A donor in a parabolic dot and a tilted magnetic field

The dot has frequency 0.5 along an axis at sin²θ = 0.36 to z, and 0.25 across it, and B = 0.5 lies along z. In effective atomic units and without spin, H = ½(p + A)² + 0.065x² + 0.03125y² + 0.09125z² + 0.09xz − 1/r, with A = (−0.25y, 0.25x, 0). Enclose E, the lowest level with even parity under inversion, in the 3D continuum.

Bounds, including intermediate ones, are rounded outwards (lower ones down, upper ones up), and each ε up to which W ≥ 0 is proved is rounded down. Gaps and percentages come from the printed numbers.

Expanded, H = H₀ − 1/r with H₀ = ½p² + 0.09625x² + 0.0625y² + 0.09125z² + 0.09xz + 0.25L_z. Its normal modes have Ω⁶ − 0.625Ω⁴ + 0.08078Ω² − 1/1024 = 0, or Ω = 0.1160, 0.4013 and 0.6712. So its spectrum in the sector starts at E₀ ≈ 0.5943.

By the diamagnetic inequality, 0.42(p + A)² − 1/r ≥ −0.5/0.84. The rest of H is at least 0.2068, so E ≥ −0.3885. Giving 0.245p² to the attraction puts its level n = 1 at −0.5/0.49. Then H₀ − 0.245p² has Ω⁶ − 0.38Ω⁴ + 0.02464Ω² − 1.517e-6 = 0, or Ω = 0.007850, 0.2879 and 0.5450, so it's at least 0.4203. Together, E ≥ −0.6002. From above, the trial function e^(−λr) with nℓ, m = 1s, 0 has ⟨H⟩ = 0.5λ² − λ + 0.25/λ², and λ = 1.3 gives E ≤ −0.3070.

To prove E ≥ ε, show that H − ε has no negative eigenvalue. For a share t of the kinetic energy, write H − ε = [t(p² + λ²)/2 − 1/r] + W. The bracket is diagonal in the Sturmians, which are Coulomb functions with the common exponent λ and ⟨1/r⟩ = 1. Its entries are tλn − 1, with n = radial nodes + ℓ + 1, so only the first few are negative. If W ≥ 0, then W ≥ WP(PWP)⁻¹PW for any projector P (Aronszajn), and with P on a few Sturmians that leaves a finite matrix. For one function φ, with w = ⟨s, Wφ⟩ on each Sturmian s, the determinant changes sign, so that one negative eigenvalue is lifted, if ⟨φ, Wφ⟩ + Σw²/(tλn − 1) < 0. Sturmians left out of a table have w = 0.

Take t = 0.473, λ = 1.8 and ε = −0.34. Then H₀ − 0.2365p² has Ω⁶ − 0.3885Ω⁴ + 0.025997Ω² − 5.0499e-6 = 0, or Ω = 0.013958, 0.29265 and 0.55015, so it's at least 0.42837. That is at least ε + tλ²/2 = 0.42626, so W ≥ 0. For the single Sturmian φ with nℓ, m = 1s, 0, which L_z annihilates,
  Wφ = [0.9486/r − 1.28 + 0.09625x² + 0.0625y² + 0.09125z² + 0.09xz]φ.
The table has each operator's element between s and φ at λ = 1. By scaling, w is their sum with the weights −1.28/1.8 ≈ −0.7111111, 0.09625/1.8³ ≈ 0.01650377, 0.0625/1.8³ ≈ 0.01071674, 0.09125/1.8³ ≈ 0.01564643 and 0.09/1.8³ ≈ 0.01543210, plus 0.9486 for s = φ.
s (nℓ, m) | overlap | x² | y² | z² | xz | w | tλn − 1 | w²/(tλn − 1)
1s, 0 | 1 | 1 | 1 | 1 | 0 | 0.28036 | −0.1486 | −0.52895
2s, 0 | −√2/2 | −3√2/2 | −3√2/2 | −3√2/2 | 0 | 0.41190 | 0.7028 | 0.24141
3s, 0 | 0 | √3 | √3 | √3 | 0 | 0.074248 | 1.5542 | 0.0035470
3d, 2 | 0 | 3/2 | −3/2 | 0 | 0 | 0.0086805 | 1.5542 | 4.85e-5
3d, 1 | 0 | 0 | 0 | 0 | −3/2 | −0.023148 | 1.5542 | 3.45e-4
3d, 0 | 0 | −√6/2 | −√6/2 | √6 | 0 | 0.0049876 | 1.5542 | 1.60e-5
3d, −1 | 0 | 0 | 0 | 0 | 3/2 | 0.023148 | 1.5542 | 3.45e-4
3d, −2 | 0 | 3/2 | −3/2 | 0 | 0 | 0.0086805 | 1.5542 | 4.85e-5
4s, 0 | 0 | −1/2 | −1/2 | −1/2 | 0 | −0.021433 | 2.4056 | 1.91e-4
4d, 2 | 0 | −√6/4 | √6/4 | 0 | 0 | −0.0035438 | 2.4056 | 5.22e-6
4d, 1 | 0 | 0 | 0 | 0 | √6/4 | 0.0094502 | 2.4056 | 3.71e-5
4d, 0 | 0 | 1/2 | 1/2 | −1 | 0 | −0.0020362 | 2.4056 | 1.72e-6
4d, −1 | 0 | 0 | 0 | 0 | −√6/4 | −0.0094502 | 2.4056 | 3.71e-5
4d, −2 | 0 | −√6/4 | √6/4 | 0 | 0 | −0.0035438 | 2.4056 | 5.22e-6
The last column and ⟨φ, Wφ⟩ = 0.28036 add up to −0.0026 < 0. That lifts the bracket's only negative entry, so E ≥ −0.34.

A mixture φ = Σ c·s does better, at t = 0.39, λ = 2 and ε = −0.33. Then H₀ − 0.195p² has Ω⁶ − 0.43Ω⁴ + 0.03322Ω² − 4.263e-5 = 0, or Ω = 0.03613, 0.3148 and 0.5741, so it's at least 0.46251. That covers ε + tλ²/2 = 0.45. With ⟨X⟩ for ⟨s, Xφ⟩ at λ = 2,
  w = ⟨s, Wφ⟩ = 1.22·n·c − 1.67⟨1⟩ + 0.09625⟨x²⟩ + 0.0625⟨y²⟩ + 0.09125⟨z²⟩ + 0.09⟨xz⟩, as L_z annihilates φ.
s (nℓ, m) | c | ⟨1⟩ | ⟨x²⟩ | ⟨y²⟩ | ⟨z²⟩ | ⟨xz⟩ | w | tλn − 1 | w²/(tλn − 1)
1s, 0 | 4 | 2.3536 | 0.76517 | 0.76517 | 0.76517 | 0 | 1.1408 | −0.22 | −5.9156
2s, 0 | −1 | −2.4142 | −1.9357 | −1.9357 | −1.9357 | 0 | 1.1078 | 0.56 | 2.1915
3s, 0 | 0 | 0.61237 | 2.0908 | 2.0908 | 2.0908 | 0 | −0.49996 | 1.34 | 0.18654
3d, 2 | 0 | 0 | 1.4129 | −1.4129 | 0 | 0 | 0.047685 | 1.34 | 0.00170
3d, 1 | 0 | 0 | 0 | 0 | 0 | −1.4129 | −0.12716 | 1.34 | 0.0121
3d, 0 | 0 | 0 | −1.15364 | −1.15364 | 2.30728 | 0 | 0.027399 | 1.34 | 5.60e-4
3d, −1 | 0 | 0 | 0 | 0 | 0 | 1.4129 | 0.12716 | 1.34 | 0.0121
3d, −2 | 0 | 0 | 1.4129 | −1.4129 | 0 | 0 | 0.047685 | 1.34 | 0.00170
4s, 0 | 0 | 0 | −1.0455 | −1.0455 | −1.0455 | 0 | −0.26138 | 2.12 | 0.0322
4d, 2 | 0 | 0 | −0.95571 | 0.95571 | 0 | 0 | −0.032255 | 2.12 | 4.91e-4
4d, 1 | 0 | 0 | 0 | 0 | 0 | 0.95571 | 0.086014 | 2.12 | 0.00349
4d, 0 | 0 | 0 | 0.780330 | 0.780330 | −1.56066 | 0 | −0.018533 | 2.12 | 1.62e-4
4d, −1 | 0 | 0 | 0 | 0 | 0 | −0.95571 | −0.086014 | 2.12 | 0.00349
4d, −2 | 0 | 0 | −0.95571 | 0.95571 | 0 | 0 | −0.032255 | 2.12 | 4.91e-4
5s, 0 | 0 | 0 | 0.19764 | 0.19764 | 0.19764 | 0 | 0.049410 | 2.9 | 8.42e-4
5d, 2 | 0 | 0 | 0.20252 | −0.20252 | 0 | 0 | 0.0068351 | 2.9 | 1.61e-5
5d, 1 | 0 | 0 | 0 | 0 | 0 | −0.20252 | −0.018227 | 2.9 | 1.15e-4
5d, 0 | 0 | 0 | −0.16536 | −0.16536 | 0.33072 | 0 | 0.0039273 | 2.9 | 5.32e-6
5d, −1 | 0 | 0 | 0 | 0 | 0 | 0.20252 | 0.018227 | 2.9 | 1.15e-4
5d, −2 | 0 | 0 | 0.20252 | −0.20252 | 0 | 0 | 0.0068351 | 2.9 | 1.61e-5
Here Σ cw = 3.455 and the last column sums to −3.468. Their total is negative, so E ≥ −0.33.

Now P takes all Sturmians with n ≤ N. The upper bound is Rayleigh–Ritz's in the same shells, with its own λ, and both are checked in interval arithmetic.
N | functions | λ | t | lower | upper | gap/binding | seconds, given λ
1 | 1 | 1.8 | 0.473 | −0.339 | −0.307 | 0.035 | 0.02
2 | 2 | 1.9 | 0.429 | −0.3277 | −0.3215 | 0.0067 | 0.02
3 | 8 | 1.9 | 0.429 | −0.32747 | −0.3252 | 0.0025 | 0.02
5 | 29 | 1.9 | 0.4286 | −0.326596 | −0.326511 | 9.2e-5 | 0.05
7 | 72 | 2.5 | 0.267 | −0.3265542 | −0.3265492 | 5.4e-6 | 0.1
10 | 190 | 2.5 | 0.267 | −0.326551279 | −0.326551236 | 4.7e-8 | 0.5
With E₀ ≈ 0.59425614697, the binding energy obeys 0.920807382 ≤ E₀ − E ≤ 0.920807426, and relative gaps use its lower end. The earlier lower bounds fall short of the best upper one by 6.7% (diamagnetic inequality), 30% (shared kinetic energy), 1.5% (one-function projection) and 0.37% (mixture). For a host like InP (mass 0.08, permittivity 12.5) the energy unit is 13.9 meV, so this level lies about 12.8 meV below E₀ at 4.81 T.

Perturbation theory from −1/2 adds 0.25 at first order, and −43/192 (ℓ = 0) and −0.02357 (ℓ = 2) at second order. Its total, −0.498, is below the best lower bound by 19% of the binding energy.

At N = 5 and λ = 1.9, a small t leaves more Sturmians with tλn < 1, and a large t makes W ≥ 0 fail sooner:
t | 1/(tλ) | W ≥ 0 is proved up to ε = | lower
0.04 | 13.2 | 0.5099 | none found
0.1 | 5.26 | 0.3829 | −0.3333
0.2 | 2.63 | 0.1699 | −0.32714
0.4286 | 1.23 | −0.3265 | −0.326596
0.46 | 1.14 | −0.3963 | −0.3963

The best Ritz function's moments (uncertified), with the first trial's in brackets, are ⟨1/r⟩ ≈ 1.21 (1.30), ⟨x²⟩ ≈ 0.565 (0.592), ⟨y²⟩ ≈ 0.602 (0.592), ⟨z²⟩ ≈ 0.573 (0.592), ⟨xz⟩ ≈ −0.0517 (0) and ⟨L_z⟩ ≈ −9.63e-4 (0). The weights of ℓ = 0, 2 and 4 are 0.9979, 0.0020 and 1.1e-5.

Other levels, bounded the same way:
sector | level | lower | upper | level − E ≥ | ≤
odd ℓ | 1 | 0.21360 | 0.21361 | 0.54015 | 0.54017

Varying B:
B | E₀ | binding at least | at most
0.175 | 0.5132 | 0.87312 | 0.87313
0.35 | 0.5495 | 0.89511 | 0.89512
0.5 | 0.5943 | 0.92080 | 0.92081
0.7 | 0.6665 | 0.95959 | 0.95961